Casimir inequalities for the spin-(½, 1) Heisenberg chain

Each cell n ∈ ℤ has spins aₙ and bₙ of lengths ½ and 1 (ħ = 1), and

H = Σₙ [aₙ·bₙ + bₙ·aₙ₊₁].

Bound the ground-state energy per cell, e, in exact rationals by adding angular momenta.

Bounds and percentage ranges are rounded outwards (lower ends down, upper ends up), but a fraction's decimal after ≈ is rounded to the nearest. The gap and percentages come from the printed bounds.

Averaged over n, let x = ⟨aₙ·bₙ + bₙ·aₙ₊₁⟩/2, so that e = 2x. A block here is two groups of spins, with one coupling inside each and one between them. The pairs in a group of total length A add up to [A(A + 1) − Σs(s + 1)]/2, and groups of lengths A ≥ B have a scalar product in [−B(A + 1), AB]. A block's lowest level, averaged over its images under the lattice's symmetries, is a linear inequality on the means, and a linear program combines these.

Single bonds give x ≥ −1, so e ≥ −2.

Blocks of three spins:
- a₂·(b₁ + b₂) ≥ −½×(2 + 1), so x ≥ −3/4 (the last optimum had −1).
Then e = 2x ≥ −3/2 = −1.5. An optimal point is x = −3/4. Such blocks of four, five or six gain nothing in x alone.

All two-group blocks of up to six among seven consecutive spins (ordered a₁, b₁, a₂, …), with 9 unknowns, stay at −3/2.

From above, take products of blocks in which two groups at full length are coupled to their least total spin. The projection theorem gives the moments, and a bond between blocks has their product. Periods of 1, 2, 3 and 4 cells were searched.
- Single spins, repeated every cell: point a₁ up and b₁ down. Then x = −1/2, so e ≤ −1.
- Pairs, repeated every cell: couple b₁ with a₁ to total spin ½, pointing up, so that ⟨a₁·b₁⟩ = −1, ⟨bᶻ₁⟩ = 2/3 and ⟨aᶻ₁⟩ = −1/6. Then x = (−1 − 1/9)/2 = −5/9, so e ≤ −10/9 ≈ −1.1111.
- Up to five spins, repeated every two cells: couple b₁ + b₂ (spin 2) with a₁ + a₂ (spin 1) to total spin 1, pointing up, so that, for example, ⟨a₁·b₁⟩ = −3/4, ⟨bᶻ₁⟩ = 3/4 and ⟨aᶻ₁⟩ = −1/4. Then x = (−3×3/4 − 3/16)/4 = −39/64, so e ≤ −39/32 ≈ −1.2188.

Numerically, locally translation-invariant density matrices on 9 spins certify e ≥ −1.45466 (2 s for the best cluster tried), and a matrix-product state of bond dimension 32 certifies e ≤ −1.45409 (0.5 s). The gap between the rational bounds −3/2 and −39/32 is 0.281, about 19% of |e| ≈ 1.45409. By the numerical bounds, the rational lower bound's own error is 16 to 17% of that gap.

The matrix-product state has x = −0.727 (uncertified).